Cutting planes from counting electrons and coupling spins: the valence electrons of GeH at 3.10 Å

GeH, with its nuclei 3.10 Å apart along z. We keep 5 electrons in 5 localized ROHF/def2-SVP orbitals of the doublet, and freeze the other 28. Filled in the mean field: 1 = s(Ge), 2 = σ(Ge–H). Half filled: 3 = px(Ge). Empty: 4 = py(Ge), 5 = σ*(Ge–H).

H = Σ h_pq E_pq + ½ Σ (pq|rs)(E_pq E_rs − δ_qr E_ps), where E_pq = a_p†a_q + b_p†b_q, and a and b annihilate up and down electrons. Our bounds are for this finite model, defined by these rounded integrals, with h_pq = h_qp, (pq|rs) = (qp|rs) = (rs|pq) and all others zero. All energies are in millihartree.
h11 = −1758, h22 = −1269, h33 = −1379, h44 = −1388, h55 = −1305, h12 = −47, h15 = −56, h25 = −110
(11|11) = 417, (11|22) = 218, (11|33) = 364, (11|44) = 367, (11|55) = 302, (22|22) = 374, (22|33) = 206, (22|44) = 208, (22|55) = 321, (33|33) = 356, (33|44) = 318, (33|55) = 268, (44|44) = 362, (44|55) = 271, (55|55) = 333
(12|12) = 19, (13|13) = 79, (14|14) = 79, (15|15) = 53, (23|23) = 6, (24|24) = 6, (25|25) = 122, (34|34) = 21, (35|35) = 15, (45|45) = 15
(11|12) = −7, (11|15) = −8, (11|25) = 86, (22|12) = 18, (22|15) = 30, (22|25) = −94, (33|15) = 3, (33|25) = 68, (44|12) = 1, (44|15) = 5, (44|25) = 69, (55|12) = 9, (55|15) = 17, (55|25) = −22
(12|15) = 32, (12|25) = −1, (13|23) = 1, (13|35) = 4, (14|24) = 2, (14|45) = 5, (15|25) = −5, (23|35) = 9, (24|45) = 9

How far can a lower bound on the energy E of the lowest doublet be raised by linear inequalities that can be derived by hand, with no new matrix conditions? The variational 2-RDM (two-electron reduced density matrix) lower bound, or bootstrap, is a semidefinite program. Its unknowns are the one- and two-body moments (expectation values), and it minimizes ⟨H⟩ under conditions that the true state meets. The moments that it finds, the minimizer, need not be those of any state. They can be taken real, and averaged over spin rotations and the changes of orbitals' signs that leave H unchanged. For an open shell, averaging over rotations makes the program smaller but the bound weaker. We start with the sum rules ⟨N⟩ = 5, ⟨E_pq N⟩ = 5⟨E_pq⟩ and ⟨S²⟩ = ¾, and with ⟨O†O⟩ ≥ 0 for every O that removes two electrons (the P condition), adds two (Q) or moves one (G). At each step we try several further conditions, and keep the cheapest that gains at least two thirds as much as the best.

For orbital 1, say, α1 = a1†a1, β1 = b1†b1, α1′ = 1 − α1, n1 = E11, m1 = 2 − n1, q1 = n1 − 1, S1 is its spin, and z1, s1 and d1 project on zero, single and double occupation. A configuration lists the number of electrons in each orbital. The upper bound comes from a truncated configuration-interaction (CI) trial state, here CI with a fixed number of electrons in each group of orbitals (2 in {1,4}, 2 in {2,5}, 1 in {3}), at −4819.285. Its main configurations, with their weights rounded down, are 22100 75.4%, 20102 14.3%, 21101 8.7%, 02120 1.1%, 00122 0.22%, 01121 0.14%. We build several such states with the help of full CI, which is affordable here, and pick one with a small error. Full CI also guides the search, by showing how much is left to gain. Numbers are computed in floating point unless they are called proved. Proved bounds are rounded outwards. Unproved energies and gains can be off by 1 in their last digit, as we round them so that they add up. Working uses the printed numbers, an expectation value given without working uses the unrounded moments, and a 0 may be a small number rounded.

Step 1. P, Q and G give −4831.478, which leaves a gap of 12.193. We show a few of the moments, rounded, in units of 10⁻⁴. We mostly pick ones that differ a lot from the trial state's, or that a test below depends on.
moment | meaning | trial state | minimizer
n4 | electrons in py(Ge) | 302 | 3917
s3 | px(Ge) singly occupied | 10000 | 7671
z1 | s(Ge) empty | 151 | 386
z2 | σ(Ge–H) empty | 1456 | 1620
S1·S3 | spin correlation of s(Ge) and px(Ge) | 0 | 176
S2·S3 | spin correlation of σ(Ge–H) and px(Ge) | −666 | −1526
E52 | an electron from σ(Ge–H) to σ*(Ge–H) | 1027 | 523
Against the trial state, the minimizer changes the terms of H that move no electrons by +19.04. Among the others, it saves most on moving an electron from σ(Ge–H) to σ*(Ge–H) (−13.19), then a pair from s(Ge) to px(Ge) (−7.46), then a pair from s(Ge) to σ*(Ge–H) (−7.39).

To find the numbered tests, we scan thousands of simple inequalities at the minimizer, and pick a few that it breaks, favouring short ones with a large estimated gain. For contrast, we sometimes add one that it meets.

(1) X = β1′ + β3 − α1′ takes integer values, so X(X − 1) ≥ 0.
⟨½X(X − 1)⟩ = ⟨α1′ − α1′β1′ − α1′β3 + β1′β3⟩ = 423 − 386 − 300 + 183 = −80, which is impossible. The trial state gives 0.

(2) The spin of σ(Ge–H) can't pair fully with px(Ge) and py(Ge) at once. They have spin j ≤ 1, and its product with a spin ½ is at least −(j + 1)/2. So S2·(S3 + S4) ≥ −s2.
⟨s2 + S2·S3 + S2·S4⟩ = 1185 + (−1526) + (−117) = −458, which is impossible. The trial state gives 222. Mixing in 458/680 ≈ 67% of the trial state would repair it, so alone it can close at most that much of the gap.

(3) While s(Ge) holds one electron, the other orbitals have spin 0 or 1, to make ½ in all. Then S1·S = ½(S² + S1² − (S − S1)²) is ¾ or −¼. So S1·S ≤ ¾ s1.
⟨S1·S⟩ = ⟨¾ s1 + S1·S2 + S1·S3 + S1·S4 + S1·S5⟩ = ¾(74) + (−50) + 176 + 108 + 15 = 304.5
⟨¾ s1 − S1·S⟩ = ¾(74) − 304.5 = −249, which is impossible. The trial state gives 0.

A condition's cost is its number of Lagrange multipliers: one for an equation or inequality, and r(r + 1)/2 for each spin block with r rows, which makes 1000 for P, Q and G. Its gain is the rise in the bound when we add it and solve again.
condition | cost | gain
(1) alone | 1 | 0.631
(2) alone | 1 | 0.284
(3) alone | 1 | 1.187
(1), (2) and (3) | 3 | 1.369
(3) for every choice of orbitals | 5 | 1.187
(1) for every choice of orbitals | 20 | 0.857
(2) for every choice of orbitals | 30 | 0.284
We keep (3) alone, and the gap falls to 11.006.

Step 2.
moment | meaning | trial state | minimizer
n4 | electrons in py(Ge) | 302 | 3900
n5 | electrons in σ*(Ge–H) | 3801 | 3610
q3 | excess electrons in px(Ge) | 0 | −1865
z1 | s(Ge) empty | 151 | 316
E52 | an electron from σ(Ge–H) to σ*(Ge–H) | 1027 | 274

(4) X = m2 − n5, or 2 less the electrons in σ(Ge–H) and σ*(Ge–H), takes integer values, so X² ≥ X.
⟨X⟩ = ⟨m2 − n5⟩ = 4896 − 3610 = 1286
⟨X²⟩ = ⟨m2 + n5 + 2 z2 + 2 d5 − 2 m2n5⟩ = 4896 + 3610 + 2(1636) + 2(1499) − 2(6849) = 1078
⟨½X(X − 1)⟩ = ½(1078) − ½(1286) = −104, which is impossible. The trial state gives 0.

(5) Let F be the part of H on px(Ge) and σ*(Ge–H), with the mean field of electrons outside (2 in orbital 1, 2 in orbital 2), which makes h33 = −324, h55 = −234 and h35 = 0.
Diagonalizing it for each number of electrons and spin that can occur there, and rounding down to eighths, shows that F is at least: (0, 0) 0, (1, ½) −324, (2, 0) −293.5, (2, 1) −305, (3, ½) −5, (4, 0) 615.
With X = n3 + n5 − 1 and T = S3 + S5, it follows that F ≥ L = −342 − 177 X + 165 X² + 24 T². This is a subsystem constraint.
As plain numbers, the minimizer has ⟨F⟩ = −185.61, ⟨X⟩ = 0.1745, ⟨X²⟩ = 0.9888 and ⟨T²⟩ = 0.6671, so ⟨F − L⟩ = −185.61 + 342 + 177(0.1745) − 165(0.9888) − 24(0.6671) ≈ 8.11, so it holds. The trial state gives 13.51.

(6) W = S1·S2 − S1·S3 vanishes unless s(Ge) has an unpaired electron. If only orbital 2 has one too, W ≥ −¾, and if only 3 has, W ≥ −¼. If both have, W is 0 in the quartet and ±½√3 in the doublets. So, rounding down, W ≥ −⅞ s1.
⟨⅞ s1 + S1·S2 − S1·S3⟩ = ⅞(117) + (−210) − 146 ≈ −254, which is impossible. The trial state gives 0.

(7) An orbital that is empty or doubly occupied acts as a spin ½ (Anderson's pseudospin), which adding a pair flips. W = ¼[(n3 − 1)(n5 − 1) + (E35² + E53²)] is a product of the pseudospins of px(Ge) and σ*(Ge–H). It is ¼ or −¾ if neither is singly occupied, and otherwise 0. So W ≤ ¼(1 − s3).
⟨¼(1 − s3) − W⟩ = ⟨¼ + ¼ q3 − ¼ s3 − ¼ q3n5 − ½ E53²⟩ = 2500 + ¼(−1865) − ¼(8100) − ¼(690) − ½(49) ≈ −188, which is impossible. The trial state gives 0.

condition | cost | gain
(4) alone | 1 | 0.137
(6) alone | 1 | 0.843
(7) alone | 1 | 0.028
(1) alone | 1 | 0.162
(4), (6) and (7) | 3 | 0.947
(4) for every choice of orbitals | 10 | 0.137
(7) for every choice of orbitals | 20 | 0.028
(1) for every choice of orbitals | 20 | 0.165
(6) for every choice of orbitals | 60 | 0.930
We keep (6) alone, and the gap falls to 10.163.

Step 3.
moment | meaning | trial state | minimizer
n4 | electrons in py(Ge) | 302 | 4364
q3 | excess electrons in px(Ge) | 0 | −2532
s3 | px(Ge) singly occupied | 10000 | 7412
S1·S4 | spin correlation of s(Ge) and py(Ge) | 0 | 78
E52 | an electron from σ(Ge–H) to σ*(Ge–H) | 1027 | 354

(8) The spin of py(Ge) can couple to s(Ge) only while that holds one electron, and S1·S4 is −¾ in a singlet and ¼ in a triplet. So S1·S4 ≤ ¼ s1.
⟨¼ s1 − S1·S4⟩ = ¼(109) − 78 ≈ −51, which is impossible. The trial state gives 0.

(9) X = α3 + β3 − β1′ takes integer values, so X(X − 1) ≥ 0.
⟨½X(X − 1)⟩ = ⟨β1′ − β1′α3 − β1′β3 + α3β3⟩ = 346 − 245 − 237 + 28 = −108, which is impossible. The trial state gives 0.

condition | cost | gain
(8) alone | 1 | 0.130
(9) alone | 1 | 0.181
(1) alone | 1 | 0.000
(8) and (9) | 2 | 0.228
(8) for every choice of orbitals | 20 | 0.172
(9) for every choice of orbitals | 20 | 0.271
(1) for every choice of orbitals | 20 | 0.000
We keep (9) alone, and the gap falls to 9.982.

Step 4.
moment | meaning | trial state | minimizer
n4 | electrons in py(Ge) | 302 | 3919
s3 | px(Ge) singly occupied | 10000 | 7736
m1n4 | holes in s(Ge) times electrons in py(Ge) | 604 | 987
q3n4 | excess electrons in px(Ge) times electrons in py(Ge) | 0 | −2305
E52 | an electron from σ(Ge–H) to σ*(Ge–H) | 1027 | 405
Against the trial state, the minimizer changes the terms of H that move no electrons by +18.13. Among the others, it saves most on moving an electron from σ(Ge–H) to σ*(Ge–H) (−15.24), then a pair from s(Ge) to σ*(Ge–H) (−6.31), then a pair from s(Ge) to px(Ge) (−6.22).

(10) X = α3 + β3 + α4 + β4 − β1′ − 1 takes integer values, so X(X − 1) ≥ 0.
⟨½X(X − 1)⟩ = ⟨1 + 2 β1′ − α3 − β3 − α4 − β4 − β1′α3 − β1′β3 − β1′α4 − β1′β4 + α3β3 + α3α4 + β3α4 + α3β4 + β3β4 + α4β4⟩ = 10000 + 2(335) − 3899 − 3899 − 1959 − 1959 − 191 − 176 − 265 − 228 + 31 + 538 + 269 + 269 + 538 + 113 = −148, which is impossible. The trial state gives 0.

A triangle inequality says that the probabilities of an occupation pattern on three spin orbitals and of its opposite have a nonnegative sum.
condition | cost | gain
(10) alone | 1 | 0.253
(8) alone | 1 | 0.047
(8) for every choice of orbitals | 20 | 0.076
(10) for every choice of orbitals | 30 | 0.253
all triangle inequalities | 240 | 0.102
We keep (10) alone, and the gap falls to 9.729.

In one more step we solve with 6 conditions, but the one that we would keep narrows the gap by under 1%. We stop without it.

Erdahl's T1 condition is ⟨O†O + OO†⟩ ≥ 0 for any sum O of products of three annihilators. The three-body terms cancel. T2 is like T1, but for products of a creator followed by two annihilators. T2′ extends T2 by letting each of its two squares add its own single annihilators, on any of the same orbitals, to O.
These four additions cost 4, and close 20% of the gap. Leaving out each addition in turn would lose 1.319, 0.782, 0.220 and 0.253. For comparison, P, Q and G would leave 8.223 with all of T1 at a cost of 875, or 2.797 with all of T2′ at a cost of 10455. On top of all of T2′, our inequalities would add next to nothing.

For the member of the multiplet with Sz = S, which S₊ annihilates, instead of the average over rotations, P, Q and G alone would cost 2795 and leave an energy gap of 6.290.

For the conditions that we kept, the Lagrange multipliers write H as a constant plus terms with nonnegative expectation values (a sum-of-squares certificate, too long to print). Rounding them and the trial state, checking in exact arithmetic and rounding the result outwards proves −4829.014 ≤ E ≤ −4819.285.
Evaluating the certificate in the trial state shows where the remaining gap is, rounded so as to add up: 1.837 in P, 2.627 in Q and 5.265 in G. The other conditions have under 0.001 each. Full CI gives −4821.912, so 2.627 of the gap is the trial state's own error.